Borromean windows of AABC and its parts, in two-Yukawa wells

Particles move in the three-dimensional continuum at zero total momentum, with H = Σkᵢpᵢ² + gΣxᵢⱼ v(rᵢⱼ), p = −i∇ and v(r) = 2.5 exp(−2r)/r − exp(−r)/r. Here k = ħ²/2m is 1 for A, 1 for B and 1 for C, and x is 0 for AA, 1 for AB, 0.85 for AC and 1 for BC. Like particles are bosons. For AAB, AAC, ABC and AABC, numbered as written, bound the critical g above which H has negative spectrum. Which can be bound while none of their parts is?

Bounds are rounded outwards (lower ones down, upper ones up), which can only narrow a proved window. The table's ratios come from the printed bounds, and are also rounded outwards.

Counting nodes at zero energy shows that p² + gv first binds at g₀ ∈ [7.5426, 7.5427]. So a pair binds at g₀(kᵢ + kⱼ)/x, which is in [15.085, 15.086] for AB, [17.747, 17.748] for AC and [15.085, 15.086] for BC.
If the kinetic energy T is at least Σaᵢⱼpᵢⱼ², with each pᵢⱼ conjugate to rᵢⱼ, then H ≥ 0 for g ≤ g₀ min(a/x). The naive shares (kᵢ + kⱼ)/(number of bodies − 1) drop each pair's overall motion, and Hall and Post's (kᵢ + kⱼ)(mᵢ + mⱼ)/Σm do not. Better still, take a simplex with squared edges Dᵢⱼ, put (Dⱼₗ − Dᵢₗ)/2Dᵢⱼ of each spectator's pₗ into pᵢⱼ, match T whenever pᵢ = −pⱼ and the rest vanish, and tune D until a is nearly proportional to x. Shares and their equations are exact rationals, used unrounded, and decimals of a/x are rounded down. In the other direction, a trial state has negative energy above g = ⟨T⟩/⟨−Σxv⟩.

AAB. For AB, the naive a/x = 1 gives 7.542, and Hall and Post's 4/3 gives 10.056. Edges D₁₂ = 38 and D₁₃ = 26 give p₁₂ = (p₁ − p₂)/2 and p₁₃ = (p₁ − p₃)/2 − (3/13)p₂. Matching needs
a₁₂ + (361/338) a₁₃ = 2
(1/4) a₁₂ + (725/676) a₁₃ = 2
so T = (4/363) p₁₂² + (676/363) (p₁₃² + p₂₃²). Now a/x ≥ 1.862, and nothing binds up to 14.044.

AAC. For AC, the naive a/x = 20/17 gives 8.873, and Hall and Post's 1.568 gives 11.826. Edges D₁₂ = 38 and D₁₃ = 26 give p₁₂ = (p₁ − p₂)/2 and p₁₃ = (p₁ − p₃)/2 − (3/13)p₂. Matching needs
a₁₂ + (361/338) a₁₃ = 2
(1/4) a₁₂ + (725/676) a₁₃ = 2
so T = (4/363) p₁₂² + (676/363) (p₁₃² + p₂₃²). Now a/x ≥ 2.190, and nothing binds up to 16.518.

ABC. For AB, AC and BC, the naive a/x = (1, 20/17, 1) gives 7.542, and Hall and Post's (4/3, 1.568, 4/3) gives 10.056. Edges D₁₂ = 14, D₁₃ = 15 and D₂₃ = 14 give p₁₂ = (p₁ − p₂)/2 − (1/28)p₃, p₁₃ = (p₁ − p₃)/2 and p₂₃ = (p₂ − p₃)/2 + (1/28)p₁. Matching needs
a₁₂ + (1/4) a₁₃ + (169/784) a₂₃ = 2
(225/784) a₁₂ + a₁₃ + (225/784) a₂₃ = 2
(169/784) a₁₂ + (1/4) a₁₃ + a₂₃ = 2
so T = (2352/1681) p₁₂² + (2012/1681) p₁₃² + (2352/1681) p₂₃². Now a/x ≥ (1.399, 1.408, 1.399), and nothing binds up to 10.552.

AABC. For AB, AC and BC, the naive a/x = (2/3, 0.7843, 2/3) gives 5.028, and Hall and Post's (1, 20/17, 1) gives 7.542. Edges D₁₂ = 81, D₁₃ = 60, D₁₄ = 63 and D₃₄ = 50 give p₁₂ = (p₁ − p₂)/2, p₁₃ = (p₁ − p₃)/2 − (7/40)p₂ − (13/120)p₄, p₁₄ = (p₁ − p₄)/2 − (1/7)p₂ − (5/63)p₃ and p₃₄ = (p₃ − p₄)/2 + (3/100)(p₁ + p₂). Matching needs
a₁₂ + 0.9113 a₁₃ + (81/98) a₁₄ ≈ 2
(1/4) a₁₂ + 1.1056 a₁₃ + 0.3397 a₁₄ + 0.2209 a₃₄ ≈ 2
(1/4) a₁₂ + 0.3745 a₁₃ + 1.1276 a₁₄ + 0.2809 a₃₄ ≈ 2
0.3068 a₁₃ + 0.3539 a₁₄ + a₃₄ ≈ 2
so T ≈ 0.005767 p₁₂² + 1.235 (p₁₃² + p₂₃²) + 1.051 (p₁₄² + p₂₄²) + 1.249 p₃₄². Now a/x ≥ (1.235, 1.236, 1.249), and nothing binds up to 9.315.

Sums of correlated Gaussians (their number and time in brackets) give upper bounds. The last column is the critical g relative to the g at which one of the cluster's pairs first binds, so it is at most 1.
cluster | critical g ≥ | ≤, small basis | ≤, large basis | ratio
AAB | 14.044 | 15.369 (8, 0.1 s) | 14.994 (32, 1.5 s) | [0.930, 0.994]
AAC | 16.518 | 18.081 (8, 0.1 s) | 17.640 (32, 1.5 s) | [0.930, 0.994]
ABC | 10.552 | 13.407 (8, 0.1 s) | 12.885 (32, 0.7 s) | [0.699, 0.855]
AABC | 9.315 | 12.259 (10, 0.3 s) | 11.927 (48, 6.8 s) | [0.617, 0.791]
AAB is bound with no bound part for 14.994 < g ≤ 15.085. AAC is bound with no bound part for 17.640 < g ≤ 17.747. ABC is bound with no bound part for 12.885 < g ≤ 15.085. AABC has negative spectrum before any pair does, but ABC is only excluded up to 10.552, so which of them binds first is undecided.